Band bottom of a hexagonal array of quantum dots with space group P6₄22

A particle in the infinite continuum has H = −∇²/(4π²) + V. The cell is spanned by two unit vectors 120° apart and a perpendicular one of length 1.6. With centres in fractional coordinates, V = −0.6 in balls of radius 0.2 centred at (0, 1/4, 1/3), (0, 3/4, 1/3), (1/4, 0, 0), (1/4, 1/4, 2/3), (3/4, 0, 0) and (3/4, 3/4, 2/3); and V = 0 elsewhere. Bound its least energy E₀.

Bounds are rounded outwards (lower ones down, upper ones up), and each term in a sum's upper bound is rounded up. Percentage widths come from the printed numbers.

The balls fill f = 6×(4π/3)×0.2³/(1.6×√3/2) ≈ 0.145104 of the cell. So ⟨V⟩ ≈ −0.087062, its variance is σ² ≈ 0.04466, and −0.6 ≤ E₀ ≤ −0.0870. Wave vectors are listed in the reciprocal basis, so exp(2πi G·r) is periodic for integers G = (h, j, l), and |G|² = (4/3)[h² + hj + j² + (75/256)l²]. The ground state is periodic, and every wave but the constant has kinetic energy t = |G|² ≥ 0.390625. Temple's bound fails, since 0.390625 − 0.6 doesn't exceed ⟨V⟩. Capping all those t at 0.390625 lowers H to 0.390625 + V minus 0.390625 times the projector on the constant. So E is a lower bound if 0.390625 + V − E is positive, with harmonic mean at least 0.390625. At E = −0.3168 that mean is 1/(0.145104/0.107425 + 0.854896/0.707425) ≈ 0.39075.

The Fourier coefficients are V(G) = V f F S, where F = 3(sin x − x cos x)/x³ at x = 2π|G| × radius, and S is the mean of exp(−2πi G·r) over the centres. Let w sum |V(G)|² over a set of equivalent G, so that by Parseval the w total σ². Among the first shells, it vanishes for (0, 0, 1) and (0, 0, 2). Off the constant, H ≥ t − 0.6, so by the Schur complement any E below −0.209375 with Σ w/(t − 0.6 − E) ≤ ⟨V⟩ − E is a lower bound. Try E = −0.2094, with F and w calculated from unrounded values:

G | count | t | x | F | S | w | w/(t − 0.3906) ≤
(1, 0, 0) | 6 | 4/3 | 1.45 | 0.805 | 0.333 | 0.003272 | 0.00348
(1, 0, 1) | 12 | 331/192 | 1.65 | 0.753 | −0.167 − 0.289i | 0.005730 | 0.00430
(1, 0, 2) | 12 | 139/48 | 2.14 | 0.611 | −0.167 + 0.289i | 0.003778 | 0.00151
(0, 0, 3) | 2 | 225/64 | 2.36 | 0.544 | 1 | 0.004491 | 0.00144
(1, 1, 0) | 6 | 4 | 2.51 | 0.495 | −0.333 | 0.00124 | 0.00035
(1, 1, 1) | 12 | 281/64 | 2.63 | 0.458 | 0.167 − 0.289i | 0.00212 | 0.00053

The remaining 0.02403, or 54% of σ², has t ≥ 931/192 and adds at most 0.00539. The total, 0.01700, is under ⟨V⟩ − E ≥ 0.12233, so E₀ ≥ −0.2094, which beats −0.3168.

In real space, cut out a ball of radius 0.25 around each dot, with a free (Neumann) wall, which can only lower the energy. These don't overlap, and H ≥ 0 between them. At E = −0.3139 the radial solution sin(qr)/r has q ≈ 3.3608, no node, and u′/u ≈ −0.7767 at r = 0.2. The outer solution, with decay rate 3.5203 and no slope at the wall, has the lower value −0.7774 there. Joined, they make a positive u with Hu ≥ Eu, so E₀ ≥ −0.3139, which is no better than −0.2094.

Now keep all waves below t = Λ, and write [g] for a function's matrix in them. Schur's bound subtracts ([V²] − [V]²)/(Λ − 0.6 − E) from [V]. Capping the kinetic energy at Λ replaces [V] by [1/(Λ + V − E)]⁻¹ − Λ + E, since a positive g is at least [1/g]⁻¹. Either way, E is a lower bound if t plus that matrix has no eigenvalue below E.

waves | Λ | Ritz (upper) | Schur | capped | width/(⟨V⟩ − E₀) | time
1 | 0.391 | −0.08 | −0.37 | −0.32 | 1877% | 22 ms
23 | 2.90 | −0.092 | −0.110 | −0.109 | 133% | 29 ms
43 | 4.39 | −0.0962 | −0.1044 | −0.1039 | 60% | 34 ms
135 | 8.85 | −0.0994 | −0.1012 | −0.1012 | 14% | 0.2 s
391 | 52/3 | −0.09964 | −0.10039 | −0.10038 | 5.8% | 2.3 s
989 | 31.1 | −0.09985 | −0.10011 | −0.10011 | 2.0% | 32 s

So −0.10011 ≤ E₀ ≤ −0.09985. The table's percentages take ⟨V⟩ − E₀ as 0.012788. From 135 waves on, the width falls about as Λ^−1.5. The Ritz state has kinetic energy 0.014, and 19% of its weight in the balls, which fill 15%.

Second-order perturbation theory has Σw/t ≈ 0.00245 + 0.00332 + 0.00130 + 0.00128 + 0.00031 + 0.00048, plus at most 0.00496. Its energy, in [−0.1012, −0.0962], isn't placed on either side of E₀ by these bounds.

At other strengths:

V scaled by | ⟨V⟩ | capped, one wave | E₀ from 391 waves
−1 | 0.0871 | 0.0356 | [0.07630, 0.07683]
0.25 | −0.0218 | −0.0313 | [−0.02254, −0.02249]
1 | −0.0871 | −0.3168 | [−0.10038, −0.09964]
4 | −0.3482 | −2.0750 | [−0.632, −0.614]